Free energy of the spin-½ XYZ model on the dual bow-tie lattice with two types of bond at T = 10

The infinite dual bow-tie lattice has sites A, B and C in each cell (x,y). With a bare letter meaning cell 0, the bonds of type 1 are the translates of A–B, A–B(1,0), B–C and B–C(−1,0); those of type 2 are the translates of A–C(0,−1). Each site has Pauli matrices X, Y, Z, and H is the sum of −XᵢXⱼ − 2 YᵢYⱼ − 3 ZᵢZⱼ over bonds of type 1 and −(1/4) XᵢXⱼ − (1/2) YᵢYⱼ − (3/4) ZᵢZⱼ over bonds of type 2. Bound f = −T ln tr e^(−H/T) per site.

Bounds are rounded outwards (lower ones down, upper ones up). Gaps and their scale Δ come from the printed numbers, and Δ is rounded up.

Cover the lattice with copies of a tile of N sites. The product of their Gibbs states gives Nf ≤ −T ln tr e^(−H_tile/T) + ⟨cut bonds⟩ (Gibbs–Bogoliubov).

The tile 1 = A, 2 = B, 3 = C has these levels.
even number of ↓: on ↑↑↑, ↑↓↓, ↓↑↓, ↓↓↑, [−6, 1, 0, 1; 1, 0, −3, 0; 0, −3, 6, −3; 1, 0, −3, 0] gives −6.404, −1.822, 0, 8.226
odd number of ↓: on ↑↑↓, ↑↓↑, ↓↑↑, ↓↓↓, [0, −3, 0, 1; −3, 6, −3, 0; 0, −3, 0, 1; 1, 0, 1, −6] gives −6.404, −1.822, 0, 8.226
With them unrounded, the trace is 2e^(0.640382) + 2e^(0.18224) + 2 + 2e^(−0.82262) ≈ 9.0728, and the cut bonds average zero, so f ≤ −7.3509.

These are the bounds from the tiles found to keep the most squared coupling, with times that leave out that search.
N | bonds kept | f ≤ | time
3 | 2 of 5 | −7.3509 | <0.01 s
6 | 6 of 10 | −7.5628 | <0.01 s
9 | 10 of 15 | −7.6334 | 0.06 s

Now order the sites by y, then x, then letter. Give each a shield, a few earlier sites, and let h be its bonds to earlier sites. By strong subadditivity, f is at least the mean over sites of ⟨h⟩ − T[S(site and shield) − S(shield)]. Each term alone is at least −T ln λmax(R), where R is e^(−h/T) traced over the site.
A has the earlier neighbour C(0,−1), and R = 2.009. Its shield then grows by C(−1,0), A(−1,0), C(1,−1), C(2,−1).
B has the earlier neighbours A, C(−1,0), A(−1,0), and R has eigenvalues 2.131 (×4), 2.383 (×2), 3.002 (×2). Its shield then grows by C(1,−1), C(2,−1).
C has the earlier neighbour B, and R = 2.131. Its shield then grows by A, C(1,−1), C(2,−1), C(−1,0).
So −(10/3) ln(2.009 × 3.002 × 2.131) gives f ≥ −8.52. The Markov entropy decomposition instead minimizes that mean over density matrices that agree wherever their images under H's symmetries overlap, with shields grown to k sites. Its gap to the best tiling's f ≤ −7.6334 is given relative to Δ = 0.867, the most that the best lower bound lets f lie below −T ln 2.
k | unknown averages | f ≥ | gap/Δ | time
1 | 36 | −8.2418 | 70% | 0.1 s
2 | 39 | −7.9596 | 38% | 0.1 s
3 | 87 | −7.8173 | 21% | 0.2 s
4 | 300 | −7.8015 | 19% | 0.5 s
5 | 1272 | −7.7979 | 19% | 7 s

These are some uncertified averages in the density matrices that attain those bounds, with a dash where none of them holds the sites.
average | k = 1 | k = 2 | k = 5
⟨XX⟩ on A, B | 0.011 | 0.027 | 0.037
⟨YY⟩ on A, B | 0.175 | 0.169 | 0.162
⟨ZZ⟩ on A, B | 0.474 | 0.353 | 0.285
⟨XX⟩ on A, C(0,−1) | 0.021 | 0.009 | 0.021
⟨YY⟩ on A, C(0,−1) | 0.048 | 0.030 | 0.048
⟨ZZ⟩ on A, C(0,−1) | 0.074 | 0.158 | 0.075
⟨ZZ⟩ on A, C(−1,0) | 0.815 | 0.159 | 0.090
⟨ZZ⟩ on C(0,−1), C(−1,0) | – | 0.942 | 0.009
⟨ZZ⟩ on A, A(−1,0) | 0.815 | 0.743 | 0.089

For comparison, the high-temperature series −T ln 2 − (455/48)T⁻¹ + (257/32)T⁻² + (106673/4608)T⁻³ is no bound. It is set beside the bounds on f here.
T | k = 3 ≥ | tiles ≤ | series
40 | −27.959 | −27.915 | −27.957
20 | −14.321 | −14.233 | −14.314
10 | −7.818 | −7.633 | −7.776
5 | −5.107 | −4.718 | −4.855
5/2 | −4.399 | −3.726 | −2.758